Weighted cluster bounds for the t–J model on the square lattice at n = 4/5

Spin-½ electrons move on an infinite two-dimensional lattice, and the operators c are projected so that no site is doubly occupied. The bond vectors, in the lattice basis, are (1,0), (0,1). Each site has four bonds.

  H = Σ_bonds [−t T_ij + J(S_i·S_j − (1/4) n_i n_j)],

with T_ij = Σ_σ (c†_iσ c_jσ + h.c.), n_i = n_i↑ + n_i↓ and S_i the spin at i. Here t = 1 and J = 0.4. There are n = 4/5 electrons per site, and e is the ground-state energy per site. How well do clusters of 2 to 10 sites bound e from below?

Bounds are rounded outwards (lower ones down, upper ones up), and a tiny safety margin can shift even round values. Unless stated otherwise, gaps and percentages come from the printed numbers.

Single bonds. First write H as a sum of two-site operators h.
  2 per cell: h = −T_12 + 0.4 S_1·S_2 − 0.1 n_1 n_2. With N = 0 to 2 electrons the lowest levels are 0, −1 and −0.4.
A bond holds N = 8/5 on average, and the cheapest mixture has N = 1 and 2, with weights 2/5 and 3/5, so e ≥ 2 × [2/5 × (−1) + 3/5 × (−0.4)] = −1.2800.

Upper bounds come from trial states. Uncorrelated sites, filled at random, have energy −0.128. A Fermi sea with one fixed spin direction on each site in a quadrupled cell (a net spin of 0.15 per site, densities that differ by up to 0.44 on equivalent sites) gives e ≤ −0.5901. Separate strips holding 7/8 of the bonds, in matrix-product states of bond dimension 120, give e ≤ −0.7254. A gap is the distance from a lower bound to −0.7254, relative to the energy −0.128 + 0.7254 = 0.5974 gained over the uncorrelated sites.

Anderson's clusters. Averaging a ground state over the lattice's symmetries keeps its energy and gives equivalent terms equal means. So if a cluster operator h has the same total coefficient, for each type of term, as one cell of H − μ Σ n_i, then e − 0.8μ = ⟨h⟩, which is at least the lowest level λ of h over all sectors of particle number and Sᶻ. Each bound has its own best μ, and a cluster's means refer to a mixture of the lowest states of h with the right density. The table gives the lower bound on e when each total is shared equally, and when the shares are optimized. Sites are named by position, so 10 is the site at (1,0).
row | sites | shape | bonds | largest sector | equal weights | optimized | gap | seconds
(a) | 00 01 10 | path | 2 | 6 | −1.2170 | −1.2001 | 79% | <0.1
(b) | 00 01 10 11 | 4-ring | 4 | 12 | −0.9775 | −0.9775 | 42% | <0.1
(c) | 00 01 02 11 | star | 3 | 12 | −1.1509 | −1.0820 | 60% | <0.1
(d) | 00 01 02 10 11 | 4-ring, one dangling site | 5 | 30 | −1.0163 | −0.9702 | 41% | 0.1
(e) | 01 10 11 12 21 | star | 4 | 30 | −1.1612 | −1.0401 | 53% | <0.1
(f) | 00 01 02 10 11 12 | two 4-rings | 7 | 90 | −0.9508 | −0.9322 | 35% | 0.2
(g) | 01 02 10 11 12 21 | 4-ring, two dangling sites | 6 | 90 | −1.0196 | −0.9466 | 37% | 0.2
(h) | 00 01 02 10 11 12 21 | two 4-rings, one dangling site | 8 | 210 | −0.9708 | −0.9123 | 31% | 0.4
(i) | 00 01 02 10 11 12 20 21 | three 4-rings | 10 | 560 | −0.9439 | −0.8980 | 29% | 1
(j) | 01 02 10 11 12 13 21 22 | two 4-rings, two dangling sites | 9 | 560 | −0.9891 | −0.9039 | 30% | 0.7
(k) | 00 01 02 10 11 12 20 21 22 | four 4-rings | 12 | 1680 | −0.9139 | −0.8814 | 26% | 1
(l) | 01 02 03 10 11 12 13 21 22 | three 4-rings, one dangling site | 11 | 1680 | −0.9573 | −0.8906 | 28% | 7
(m) | 01 02 03 10 11 12 13 21 22 23 | four 4-rings, one dangling site | 13 | 4200 | −0.9261 | −0.8740 | 25% | 10
(n) | 01 02 10 11 12 13 20 21 22 31 | three 4-rings, two dangling sites | 12 | 4200 | −0.9732 | −0.8868 | 27% | 10
With equal weights (d), (e), (g), (h), (j), (l), (m) and (n) each lose to some smaller cluster. Optimized, (h) with 7 sites beats every equal-weight row.

Number the sites as listed, from 1. Row (a) has bonds 12 13. Its optimized weights, at μ = 3, round to
  h = −2(T_12 + T_13)/2 + 0.8(S_1·S_2 + S_1·S_3)/2 − 0.2(n_1 n_2 + n_1 n_3)/2 − 1.4 n_1 − 1.6(n_2 + n_3)/2.
With 0, 1, 2, … electrons the lowest levels are about 0.00, −2.55, −3.600, −3.600. The proved minimum gives e ≥ −3.6001 + 3 × 0.8 = −1.2001.

Row (d) has bonds 12 14 23 25 45. Its optimized weights, at μ = 1.96, round to
  h = −0.93(T_12 + T_25)/2 − 0.91(T_14 + T_45)/2 − 0.16 T_23 + 0.49(S_1·S_2 + S_2·S_5)/2 + 0.22(S_1·S_4 + S_4·S_5)/2 + 0.09 S_2·S_3 − 0.26(n_1 n_2 + n_2 n_5)/2 − 0.07(n_1 n_4 + n_4 n_5)/2 + 0.13 n_2 n_3 − 0.77(n_1 + n_5)/2 − 0.49 n_2 − 0.22 n_3 − 0.48 n_4.
The levels are about 0.00, −1.36, −2.31, −2.510, −2.539, −2.522. The proved minimum gives e ≥ −2.5388 + 1.96 × 0.8 = −0.9708. A separate certificate, not shown, has less rounded coefficients, and its own minimum over all particle numbers gives −0.9702.

Row (f) has bonds 12 14 23 25 36 45 56. Its optimized weights, at μ = 1.91, round to
  h = −1.12(T_12 + T_23 + T_45 + T_56)/4 − 0.42(T_14 + T_36)/2 − 0.46 T_25 + 0.45(S_1·S_2 + S_2·S_3 + S_4·S_5 + S_5·S_6)/4 + 0.16(S_1·S_4 + S_3·S_6)/2 + 0.19 S_2·S_5 − 0.3(n_1 n_2 + n_2 n_3 + n_4 n_5 + n_5 n_6)/4 + 0.06(n_1 n_4 + n_3 n_6)/2 + 0.04 n_2 n_5 − 0.95(n_1 + n_3 + n_4 + n_6)/4 − 0.96(n_2 + n_5)/2.
The levels are about 0.00, −1.16, −1.89, −2.28, −2.459, −2.462, −2.459. The proved minimum gives e ≥ −2.4616 + 1.91 × 0.8 = −0.9336. A separate certificate with less rounded coefficients gives −0.9322.

Row (k) has bonds 12 14 23 25 36 45 47 56 58 69 78 89. In its certificate, at μ = 1.65, h is the sum over rows of the coefficient times the average of the operators.
operators | equal share | mean at equal shares (uncertified) | optimized coefficient, rounded
T_ij, total −2:
  T_12, T_14, T_23, T_36, T_47, T_69, T_78, T_89 | 2/3 | 0.35 | −0.87
  T_25, T_45, T_56, T_58 | 1/3 | 0.26 | −1.13
S_i·S_j, total 0.8:
  S_1·S_2, S_1·S_4, S_2·S_3, S_3·S_6, S_4·S_7, S_6·S_9, S_7·S_8, S_8·S_9 | 2/3 | −0.22 | 0.13
  S_2·S_5, S_4·S_5, S_5·S_6, S_5·S_8 | 1/3 | −0.11 | 0.67
n_i n_j, total −0.2:
  n_1 n_2, n_1 n_4, n_2 n_3, n_3 n_6, n_4 n_7, n_6 n_9, n_7 n_8, n_8 n_9 | 2/3 | 0.60 | 0.12
  n_2 n_5, n_4 n_5, n_5 n_6, n_5 n_8 | 1/3 | 0.62 | −0.32
n_i, total −1.65:
  n_1, n_3, n_7, n_9 | 4/9 | 0.82 | −0.57
  n_2, n_4, n_6, n_8 | 4/9 | 0.78 | −0.83
  n_5 | 1/9 | 0.82 | −0.25
The levels are about 0.00, −0.83, −1.38, −1.67, −1.95, −2.09, −2.201, −2.201, −2.201, −2.15. The proved minimum gives e ≥ −2.2014 + 1.65 × 0.8 = −0.8814. Equal weights let ⟨S_2·S_5⟩ exceed ⟨S_1·S_2⟩ by 0.11, and the optimum brings both to about −0.20.

Reweighting (k) gains 0.0325, or 17% of its gap at equal weights. By the unrounded bounds of separate runs, reweighting only S_i·S_j gives 33% of that gain, only n_i gives 8%, only T_ij gives 3% and only n_i n_j gives under 1%. Reweighting all but S_i·S_j gives 61%, all but n_i gives 95%, all but T_ij gives 59% and all but n_i n_j gives 99%.

The gap 0.1560 of (k) splits among the terms of H by the difference of their uncertified means:
term | coefficient per site | mean in the bound | in the best trial state | part of the gap
T_ij | −2 | 0.3000 | 0.2404 | 0.119
S_i·S_j | 0.8 | −0.1956 | −0.1492 | 0.037
n_i n_j | −0.2 | 0.6240 | 0.6263 | −0.0005

Result: −0.8740 ≤ e ≤ −0.7254, a gap of 25%. The lower bound comes from row (m), by a separate certificate that is not shown. The best mean-field energy found, −0.5901, is too high by 0.1353 to 0.2839.